An off-centre donor in a parabolic wire and a parallel magnetic field

The confinement has ω_x = 0.25 and ω_y = 0.25, and B = 1 lies along z. In effective atomic units and without spin, H = ½(p + A)² + 0.03125(x − 1)² + 0.03125y² − 1/r, with A = (−½y, ½x, 0). Enclose E, the lowest level with odd parity under z → −z, in the 3D continuum.

Bounds, including intermediate ones, are rounded outwards (lower ones down, upper ones up). Gaps and percentages come from the printed numbers.

Expanded, H = H₀ − 1/r with H₀ = ½p² + (5/32)ρ² − 0.0625x + ½L_z + 0.03125, where ρ² = x² + y². Its normal modes have Ω⁴ − 1.125Ω² + 1/256 = 0, or Ω = 0.05902 and 1.059, and motion along z is free. So its spectrum in the sector starts at E₀ ≈ 0.5590.

By the diamagnetic inequality in the half-space z > 0, 0.245(p + A)² − 1/r ≥ −0.125/0.49. The rest of H is at least 0.3112, so E ≥ 0.0560. Giving 0.08p² to the attraction puts its level n = 2 at −0.125/0.16. Then H₀ − 0.08p² has Ω⁴ − 1.025Ω² + 0.00015625 = 0, or Ω = 0.012348 and 1.0123; and a classical minimum of −0.1, so it's at least 0.4123. Together, E ≥ −0.3690. From above, the trial function r e^(−λr) with nℓ, m = 2p, 0 has ⟨H⟩ = 0.5λ² − 0.5λ + 0.03125 + 0.46875/λ², and λ = 1.1 gives E ≤ 0.4737.

To prove E ≥ ε, show that H − ε has no negative eigenvalue. For a share t of the kinetic energy, write H − ε = [t(p² + λ²)/2 − 1/r] + W. The bracket is diagonal in the Sturmians, which are Coulomb functions with the common exponent λ and ⟨1/r⟩ = 1. Its entries are tλn − 1, with n = radial nodes + ℓ + 1, so only the first few are negative. If W ≥ 0, then W ≥ WP(PWP)⁻¹PW for any projector P (Aronszajn), and with P on a few Sturmians that leaves a finite matrix. For one function φ, with w = ⟨s, Wφ⟩ on each Sturmian s, the determinant changes sign, so that one negative eigenvalue is lifted, if ⟨φ, Wφ⟩ + Σw²/(tλn − 1) < 0. Sturmians left out of a table have w = 0.

Take t = 0.15, λ = 2.5 and ε = −0.03. Then H₀ − 0.075p² has Ω⁴ − (33/32)Ω² + 2.4414e-4 = 0, or Ω = 0.0153882 and 1.01539; and a classical minimum of −0.075, so it's at least 0.44038. That is at least ε + tλ²/2 = 0.43875, so W ≥ 0. For the single Sturmian φ with nℓ, m = 2p, 0, which L_z annihilates,
  Wφ = [4.25/r − 3.06375 + (5/32)ρ² − 0.0625x]φ.
The table has each operator's element between s and φ at λ = 1. By scaling, w is their sum with the weights −3.06375/2.5 = −1.2255, 0.15625/2.5³ = 0.01 and −0.0625/2.5² = −0.01, plus 4.25 for s = φ.
s (nℓ, m) | overlap | ρ² | x | w | tλn − 1 | w²/(tλn − 1)
2p, 0 | 2 | 6 | 0 | 1.859 | −0.25 | −13.82
3p, 0 | −1 | −9 | 0 | 1.136 | 0.125 | 10.32
3d, 1 | 0 | 0 | −3√2/2 | 0.02121 | 0.125 | 0.0036
3d, −1 | 0 | 0 | 3√2/2 | −0.02121 | 0.125 | 0.0036
4p, 0 | 0 | 9√10/5 | 0 | 0.05692 | 0.5 | 0.0065
4d, 1 | 0 | 0 | √3/2 | −0.008660 | 0.5 | 1.5e-4
4d, −1 | 0 | 0 | −√3/2 | 0.008660 | 0.5 | 1.5e-4
4f, 0 | 0 | −12√10/5 | 0 | −0.07589 | 0.5 | 0.012
5p, 0 | 0 | −3√5/5 | 0 | −0.01342 | 0.875 | 2.1e-4
5f, 0 | 0 | 6√5/5 | 0 | 0.02683 | 0.875 | 8.2e-4
The last column and ⟨φ, Wφ⟩ = 1.859 add up to −1.6 < 0. That lifts the bracket's only negative entry, so E ≥ −0.03.

Now P takes all Sturmians with n ≤ N. The upper bound is Rayleigh–Ritz's in the same shells, with its own λ, and both are checked in interval arithmetic.
N | functions | λ | t | lower | upper | gap/binding | seconds, given λ
2 | 1 | 2.4 | 0.16 | −0.05 | 0.48 | 2.1 | 0.01
3 | 4 | 2 | 0.15 | 0.14 | 0.43 | 1.2 | 0.02
4 | 10 | 2 | 0.13 | 0.20 | 0.352 | 0.61 | 0.01
6 | 35 | 2 | 0.11 | 0.270 | 0.322 | 0.21 | 0.02
8 | 84 | 2 | 0.103 | 0.296 | 0.3131 | 0.068 | 0.09
11 | 220 | 2 | 0.099 | 0.3060 | 0.3097 | 0.015 | 0.2
15 | 560 | 2 | 0.098 | 0.30832 | 0.30878 | 0.0018 | 1
λ and t are only roughly tuned in each row, so a row can do worse than an earlier bound. With E₀ ≈ 0.559017, the binding energy obeys 0.25023 ≤ E₀ − E ≤ 0.25070, and relative gaps use its lower end. The earlier lower bounds fall short of the best upper one by 101% (diamagnetic inequality), 271% (shared kinetic energy) and 135% (one-function projection). For a host like InAs (mass 0.023, permittivity 15) the energy unit is 2.78 meV, so this level lies about 0.696 meV below E₀ at 0.553 T.

Keeping only the lowest angular momenta, at N = 11 and the same λ, with t searched afresh:
max ℓ | its weight in ψ at N = 15 (uncertified) | lower | upper
1 | 0.7281 | 0.02 | 0.43
2 | 0.0789 | 0.16 | 0.42
3 | 0.1276 | 0.246 | 0.342
4 | 0.0258 | 0.262 | 0.335
5 | 0.0239 | 0.287 | 0.320

The best Ritz function's moments (uncertified), with the first trial's in brackets, are ⟨1/r⟩ ≈ 0.408 (0.550), ⟨x²⟩ ≈ 1.10 (1.24), ⟨y²⟩ ≈ 0.806 (1.24), ⟨z²⟩ ≈ 8.82 (3.72), ⟨x⟩ ≈ 0.510 (0) and ⟨L_z⟩ ≈ −0.132 (0).

Other levels, bounded the same way:
sector | level | lower | upper | level − E ≥ | ≤
even in z | 1 | −0.27044 | −0.27035 | −0.57922 | −0.57867

Varying a factor on the confining frequencies:
factor | E₀ | binding at least | at most
0.7 | 0.5297 | 0.2527 | 0.2539
1 | 0.5590 | 0.25023 | 0.25070
1.4 | 0.6103 | 0.2486 | 0.2506